Laser alignment of 2,5-dihydroselenophene at 20 GW/cm²

Treat 2,5-dihydroselenophene (SMILES C1=CC[Se]C1) as a rigid rotor with polarizabilities 11.92, 12.31 and 8.43 Å³ along its principal axes of inertia a, b and c (B3LYP/def2-SVPD), in a linearly polarized, nonresonant laser. With no angular momentum about the polarization, a state is a function of the polarization's direction n = (x, y, z) in that frame. In GHz, with L = −i n×∇ on the unit sphere, rounded rotational constants, a coupling of 0.3163 per Å³·GW/cm² and an isotropic shift dropped,

H = 6.22 L_x² + 3 L_y² + 2.08 L_z² − 22.1x² − 24.5y².

Ignoring nuclear spin, bound the ground level E, the distance δ to the lowest level that is odd under n → −n, and the alignment ⟨y²⟩. All claims are about this model, not about experiment.

Bounds, including derived ones, are rounded outwards (lower ones down, upper ones up). Percentages come from the printed numbers.

Write X = x², Y = y² and Z = z², so that X + Y + Z = 1. Since ‖(iL_x − w·yz)ψ‖² ≥ 0, L_x² ≥ w(Z − Y) − w²YZ for any real w, and cyclically for the other axes. The choices w = (−1.188, 1.596, 0.004) give

6.22 L_x² ≥ −7.38936(Z − Y) − 8.77855968YZ,
3 L_y² ≥ 4.788(X − Z) − 7.641648ZX,
2.08 L_z² ≥ 0.00832(Y − X) − 3.328×10⁻⁵ XY,

so H ≥ U ≈ −17.3203X − 17.1023Y − 12.1774Z − 8.7786YZ − 7.6416ZX − 3×10⁻⁵ XY. A quadratic on a triangle is lowest at a corner, or at a stationary point of an edge or of the inside. The corners give −17.3203, −17.1023 and −12.1774, and the stationary points −17.5252 at (0, 0.781, 0.219), −17.5246 at (0.837, 0, 0.163) and −17.5185 at (0.428, 0.38, 0.192). Hence E ≥ −17.526, where the potential alone gives −24.5.

The table shows what each square is worth, with the other w's optimized again. If the w's add to zero, U is the local energy of the exponential of a quadratic form, as in Barta's method. Slack is the distance to the best upper bound below, −17.003630034, relative to the zero-point energy 7.50.

choice | bound | slack
all three free | −17.526 | 7.0%
sum zero: (−1.276, 1.414, −0.138) | −17.587 | 7.8%
without 6.22 L_x² | −20.96 | 53%
without 3 L_y² | −19.23 | 30%
without 2.08 L_z² | −17.526 | 7.0%

From above, a constant has energy −46.6/3, so E ≤ −15.533, too high by 20% of the zero-point energy. To converge, keep the spherical harmonics of one parity up to degree J (Ritz's upper bound), and among the rest replace the potential by −24.5. That lowers H and leaves only degree J + 2 coupled, while higher degrees lie above 2.08(J + 4)(J + 5) − 24.5.

J (even, odd) | E | odd level | δ | time
0, 1 | [−18.0, −15.5] | [−13.82, −13.07] | [1.6, 5.0] | 9 ms
2, 3 | [−17.007, −16.986] | [−13.6125, −13.6088] | [3.373, 3.399] | 9 ms
4, 5 | [−17.003634, −17.003590] | [−13.6120185, −13.6120135] | [3.39157, 3.39163] | 10 ms
6, 7 | [−17.003630066, −17.003630034] | [−13.612018135, −13.612018131] | [3.39161, 3.39162] | 20 ms

This passes the three squares at J = 2. Without the laser δ would be 5.08, so it is now 0.67 of that. E is concave in the coefficient 24.5 of −y², with slope −⟨y²⟩. It is at least −16.92961 at 24.3 and −17.07812 at 24.7, and at most −17.00363 midway. So (−16.92961 + 17.00363)/0.2 ≤ ⟨y²⟩ ≤ (−17.00363 + 17.07812)/0.2, and the b axis of 2,5-dihydroselenophene has 0.3701 ≤ ⟨y²⟩ ≤ 0.3725. The last Ritz state has means (0.411, 0.371, 0.218) for (X, Y, Z), uncertified.

Gaps and ratios use the printed bounds unless stated. Intermediate decimals and uncertified values are each rounded from full precision.